He⁺ in an octant of a ball with a harmonic potential: Temple and Lehmann bounds

In atomic units, H = −½∇² − 2/r + 0.03125r² acts in the 3D continuum region r < 3, 0 < θ < π/2, 0 < φ < π/2, with ψ = 0 at r = 3 and ψ = 0 on the flat part of the boundary. Enclose E, the lowest level with the angular factor sin²θ cos θ sin 2φ. Levels are counted within that sector.

Bounds, including intermediate ones, are rounded outwards (lower ones down, upper ones up). Gaps and percentages come from the printed numbers.

If E < ρ ≤ E₂, the second level, then (H − E)(H − ρ) ≥ 0. That gives Temple's E ≥ ⟨H⟩ − variance/(ρ − ⟨H⟩) whenever ⟨H⟩ < ρ. The term 0.03125r² is at least 0. Removing the wall at r = 3 lowers every level, to the Coulomb level n = 3 + 2 = 5, so E₂ ≥ −2²/(2·5²) = −0.08000. A share 0.14 of the kinetic energy holds −2/r above its level n = 4, −0.125/0.14. The other 0.86 sees the empty cavity, whose second level exceeds 6.028, so E₂ ≥ 0.86·6.028 − 0.125/0.14 ≥ 4.291. The tangent 2/r ≤ (13/8)/r² + 8/13 turns the empty cavity's Bessel order 7/2 into 3. That function's second positive zero exceeds 9.761, so E₂ ≥ 9.761²/18 − 8/13 ≥ 4.677. Rounding down, take ρ = 4.6.

The angular factor is an eigenfunction of the angular Laplacian with eigenvalue −12. Put r = 3x and write the radial function as r³ f(x). On 0 < x < 1,
  Hf = [−16x f″ − 128f′ − (192 − 81x³)f]/(288x).
The measure is x⁸ dx, and f needs f(1) = 0. The first three basis functions are
  f₁ = 1 − x,  Hf₁ = −(2/9)/x + 2/3 + (9/32)x² − (9/32)x³
  f₂ = x − x²,  Hf₂ = −(4/9)/x + 1/3 + (2/3)x + (9/32)x³ − (9/32)x⁴
  f₃ = x² − x³,  Hf₃ = −1 + x + (2/3)x² + (9/32)x⁴ − (9/32)x⁵
i, j | ⟨fᵢ, fⱼ⟩ | ⟨fᵢ, Hfⱼ⟩ | ⟨Hfᵢ, Hfⱼ⟩
1, 1 | 1/495 | 17231/3706560 | 8785433/415134720
1, 2 | 1/660 | 199733/51891840 | ≈0.0220392575
2, 2 | 1/858 | 43441/12972960 | ≈0.0239393988
1, 3 | 1/858 | 311/96096 | ≈0.0226390145
2, 3 | 1/1092 | 67477/23063040 | ≈0.0252922573
3, 3 | 1/1365 | 57403/21781760 | ≈0.0272848489

Alone, f₁ has ⟨H⟩ = 17231/7488 ≈ 2.301 and variance 5.180. Subtracting 5.180/2.299 ≈ 2.253 gives E ≥ 0.04.
The 2×2 secular equation ε² − 8.82140ε + 12.7725 ≈ 0 has roots 1.8258 and 6.9957 (rounded up), so E ≤ 1.8258. Lehmann's vector, which maximizes the Temple bound, is near
  f = 11f₁ − 9f₂ = 11 − 20x + 9x²,
  Hf = (14/9)/x + 13/3 − 6x + (99/32)x² − (45/8)x³ + (81/32)x⁴,
with ⟨H⟩ = 464633/252000 ≈ 1.84378 and variance 0.1017. Subtracting 0.1017/2.756 ≈ 0.03690 gives E ≥ 1.8068.
The 3×3 secular equation ε³ − 21.49703ε² + 108.4914ε − 132.1164 ≈ 0 has roots 1.8161, 4.9329 and 14.749 (rounded up), so E ≤ 1.8161. Lehmann's vector is near
  f = 11f₁ − 16f₂ + 6f₃ = 11 − 27x + 22x² − 6x³,
  Hf = (14/3)/x − 4 − (14/3)x + (227/32)x² − (243/32)x³ + (99/16)x⁴ − (27/16)x⁵,
with ⟨H⟩ = 61769/34000 ≈ 1.816735 and variance 0.004923. Subtracting 0.004923/2.783 ≈ 0.001769 gives E ≥ 1.81496.

More polynomials close the gap, which is given relative to Δ = E₂ − E ≈ 3.07:
functions | Ritz upper | Temple with Ritz's vector | Lehmann lower | gap/Δ | seconds
1 | 2.4 | 0.0 | 0.0 | 0.78 | 0.001
2 | 1.826 | 1.726 | 1.806 | 0.0065 | 0.002
3 | 1.8161 | 1.8137 | 1.8149 | 3.9e-4 | 0.003
4 | 1.81573 | 1.81491 | 1.81548 | 8.1e-5 | 0.004
6 | 1.81568698 | 1.81568568 | 1.81568651 | 1.5e-7 | 0.007
8 | 1.81568694486 | 1.81568694406 | 1.81568694457 | 9.4e-11 | 0.01

The lower bound that each floor gives, with three functions (the last is min Hψ/ψ for a polynomial with one node):
floor | ρ | Lehmann
free atom | −0.08 | no bound
shared kinetic energy | 4.291 | 1.81479
inverse-square tangent | 4.677 | 1.81501
local energy | 4.88 | 1.81514
At ρ = 4.6, raising the lower bound from 1.8149 to 1.81568694457 closes 66% of the 3-function gap.

The sector's lowest level of H + g/r is concave in g, with slope ⟨1/r⟩. Local-energy bounds put it above 1.86822 at g = 0.1, above 1.76304 at g = −0.1 and below 1.81569 at g = 0. The two chords give 0.5253 ≤ ⟨1/r⟩ ≤ 0.5265.